A particle in a convex heptagon

The vertices are A(0, 0), B(2, 0), C(5, 1), D(5, 2), E(3, 3), F(1, 3) and G(0, 2). Bound the lowest eigenvalue λ of the continuum −∇² with hard walls.

Bounds are rounded outwards (lower ones down, upper ones up), and mean energies are rounded up. Gaps and errors come from the printed bounds.

Each side has a linear function d that vanishes on it, and a point's distance from it is d/|∇d|.

side | function | length | value at (2, 3/2) | length/distance
AB | d₁ = y | 2 | 3/2 | 4/3
BC | d₂ = 3y + 2 − x | √10 | 9/2 | 20/9
CD | d₃ = 5 − x | 1 | 3 | 1/3
DE | d₄ = 9 − x − 2y | √5 | 4 | 5/4
EF | d₅ = 3 − y | 2 | 3/2 | 4/3
FG | d₆ = x + 2 − y | √2 | 5/2 | 4/5
GA | d₇ = x | 2 | 2 | 1

The area is S = 12, the perimeter P = 13.8126, and the last column adds up to Q = 8.2722. As d₁ + d₅ = 3, the inradius is R ≤ 3/(1 + 1) ≤ 1.500. With j = 2.4048255… the first zero of J₀, the classical inequalities for convex regions give:

name | inequality | bound
Hersch | λ ≥ (π/2R)² | 1.096
Makai | λ ≥ (πP/4S)² | 0.8172
Faber–Krahn | λ ≥ πj²/S | 1.514
Pólya–Szegő | λ ≤ j²Q/2S | 1.994
Pólya | λ ≤ (πP/2S)² | 3.270

Next, |∇ψ|² = (∂yψ)² + (∂xψ)². The longest chords in these directions are 3×(0, 1) (between F and (1, 0)) and 5×(1, 0) (between G and D). On a chord t×v, the squared derivative along v costs at least π²/t², so λ ≥ π²(1/9 + 1/25) ≥ 1.491.

Barta's bound is the infimum of −∇²φ/φ for a positive φ. With φ = d₁^0.5 d₂^0.5 d₃^0.9 d₄^0.1 d₅^0.9 d₆^0.1 d₇^0.9 that ratio is

0.25/d₁² + 2.5/d₂² + 0.09/d₃² + 0.45/d₄² + 0.09/d₅² + 0.18/d₆² + 0.09/d₇² − 1.5/(d₁d₂) + 0.2/(d₁d₄) + 0.9/(d₁d₅) + 0.1/(d₁d₆) − 0.9/(d₂d₃) + 0.5/(d₂d₄) + 2.7/(d₂d₅) + 0.4/(d₂d₆) + 0.9/(d₂d₇) − 0.18/(d₃d₄) + 0.18/(d₃d₆) + 1.62/(d₃d₇) − 0.36/(d₄d₅) − 0.02/(d₄d₆) + 0.18/(d₄d₇) − 0.18/(d₅d₆) − 0.18/(d₆d₇).

Exact Bernstein coefficients on 11 triangles show it to be at least 1.24. At (2.1, 1.6), where d = (1.6, 4.7, 2.9, 3.7, 1.4, 2.5, 2.1), it is 1.249. This bound is below Faber–Krahn's.

Crouzeix–Raviart elements prove λ₂ ≥ 3.42, so Temple's bound is mean − variance/(3.42 − mean). The trial states are d₁d₂d₃d₄d₅d₆d₇ times a polynomial. The mean energy and variance below belong to the polynomial that is best for Temple, and Rayleigh's upper bound has its own.

degree | terms | mean | variance | Temple | Rayleigh | gap/Rayleigh | time
0 | 1 | 2.003 | 3.23 | no bound | 2.003 | – | 9 ms
1 | 3 | 1.971 | 3.01 | no bound | 1.963 | – | 10 ms
2 | 6 | 1.883 | 2.494 | 0.260 | 1.850 | 86% | 20 ms
4 | 15 | 1.871 | 1.877 | 0.659 | 1.819 | 64% | 20 ms
6 | 28 | 1.862 | 1.457 | 0.926 | 1.811 | 49% | 40 ms
8 | 45 | 1.859 | 1.242 | 1.063 | 1.8067 | 41% | 70 ms

Lehmann–Goerisch with 806 quintic finite-element functions gives 1.802897 ≤ λ ≤ 1.802901. Measured from the latter, Temple's error at degree 8 is about 190 times Rayleigh's. At B, with 161.6°, ψ grows as r^1.11, but these polynomials as r².